Three different atoms in a one-dimensional trap

Atoms A, B and C of masses 1, 4 and 4 move on a continuous line, each in a harmonic trap with ħ = ω = 1. Pairs repel by gδ(x − x′), with g(AB) = 3, g(AC) = 5 and g(BC) = 0.5. E is the second level of odd parity of the internal motion, without the centre of mass's ½.

Bounds are rounded outwards (lower ones down, upper ones up). Gaps come from the printed numbers.

In mass-scaled coordinates this is a plane oscillator, where a pair of reduced mass μ makes a δ line of strength γ = g√μ: 3√(4/5) = 2.6833 for AB, 5√(4/5) = 4.4721 for AC and 0.5√2 = 0.70711 for BC. Each ordering fills a wedge of angle φ, with cos²φ = (4/5) × (4/5)/1² = 16/25 (36.87°) for BAC, cos²φ = (4/5) × 2/4² = 1/10 (71.57°) for ABC and cos²φ = (4/5) × 2/4² = 1/10 (71.57°) for ACB. Free levels are 2, 2, 4, 4, 4, 4, 6, 6, …, and hard cores on all three pairs give 1 + 180°/71.57° in ACB, so 2 ≤ E ≤ 3.516.

In the free states with (1, 0) and (0, 1) quanta along and across AB, √π V = 2.6833 × [[1, 0], [0, 0]] + 4.4721 × [[16/25, 12/25], [12/25, 9/25]] + 0.70711 × [[1/10, −3/10], [−3/10, 9/10]] ≈ [[5.616, 1.934], [1.934, 2.246]], with eigenvalues 1.366 and 6.496, so first order estimates 2 + 6.496/√π = 5.665, beyond even the hard-core value.

Weinstein weakens each line by letting it act on only n Hermite modes. With G their free resolvent, each negative eigenvalue of 1/γ + G(ε) is a level lifted above ε. Take ε = 3.2 and the mode x exp(−x²/2), which leaves 1.7 for the motion across. On one line G = Γ(−0.6)/2Γ(−0.1) = 0.1730. Between lines whose directions differ by θ, √π G = Σⱼ C(2j, j) 4⁻ʲ cos²ʲ⁻¹θ (cos²θ − 2j sin²θ)/(2j + 2 − ε):
AB and AC, θ = 36.87°: √(16/25) × [−1/1.2 − (1/25)/0.8 − (24/125)/2.8 − (608/3125)/4.8 − 0.161/6.8 + …], so the whole series gives G = −0.4743
AB and BC, θ = 71.57°: √(1/10) × [−1/1.2 − (17/20)/0.8 − (21/160)/2.8 − (53/3200)/4.8 − 0.00194/6.8 + …], so G = −0.3473
AC and BC, θ = 180° − 71.57°: −√(1/10) × [−1/1.2 − (17/20)/0.8 − (21/160)/2.8 − (53/3200)/4.8 − 0.00194/6.8 + …], so G = 0.3473.
On AB, AC and BC, 1/γ + G = [[0.3727 + 0.1730, −0.4743, −0.3473], [−0.4743, 0.2236 + 0.1730, 0.3473], [−0.3473, 0.3473, 1.4142 + 0.1730]], with eigenvalues −0.010, 0.686 and 1.85. Of two free levels under 3.2, one can stay, so E ≥ 3.2. At 3.25, [[0.590, −0.462, −0.354], [−0.462, 0.441, 0.354], [−0.354, 0.354, 1.632]] lifts zero of two, too few.

Rayleigh–Ritz with polynomials in each wedge's polar coordinates gives upper bounds. Gaps are relative to the shift from 2, about 1.25.
n | trial functions | lower | upper | gap | time
1 | hard cores | 3.20 | 3.52 | 26% | 0.13 s
2 | 18 | 3.252 | 3.268 | 1.3% | 0.16 s
4 | 60 | 3.25443 | 3.25475 | 0.026% | 0.18 s
8 | 126 | 3.254680 | 3.254722 | 0.0034% | 0.26 s
16 | 270 | 3.2547144 | 3.2547209 | 0.00052% | 0.56 s
32 | 432 | 3.2547197 | 3.2547209 | 9.6×10⁻⁵% | 1.6 s
So 3.2547197 ≤ E ≤ 3.2547209. Eight modes give 2.869 without AB (whose trial ⟨V⟩ is 0.148), 2.752 without AC (whose trial ⟨V⟩ is 0.128) and 3.253 without BC (whose trial ⟨V⟩ is 0.001).

The same methods enclose the other low levels of this symmetry.
level | free | bounds (lower at n = 8) | all cores hard
lowest | 2 | [2.497949, 2.497967] | 1 + 180°/71.57° ≈ 3.515 in ABC
third | 4 | [4.439093, 4.439144] | 3 + 180°/71.57° ≈ 5.515 in ABC
fourth | 4 | [4.751253, 4.751260] | 3 + 180°/71.57° ≈ 5.515 in ACB
fifth | 4 | [4.920365, 4.920381] | 1 + 180°/36.87° ≈ 5.882 in BAC
sixth | 4 | [5.22858, 5.22875] | 1 + 360°/71.57° ≈ 6.030 in ABC

Scaling all couplings:
g(AB), g(AC), g(BC) | lower at n = 16 | upper
0.3, 0.5, 0.05 | 2.3225889 | 2.3225892
1.5, 2.5, 0.25 | 2.9977332 | 2.9977378
6, 10, 1 | 3.3920373 | 3.3920443
30, 50, 5 | 3.4923490 | 3.4923560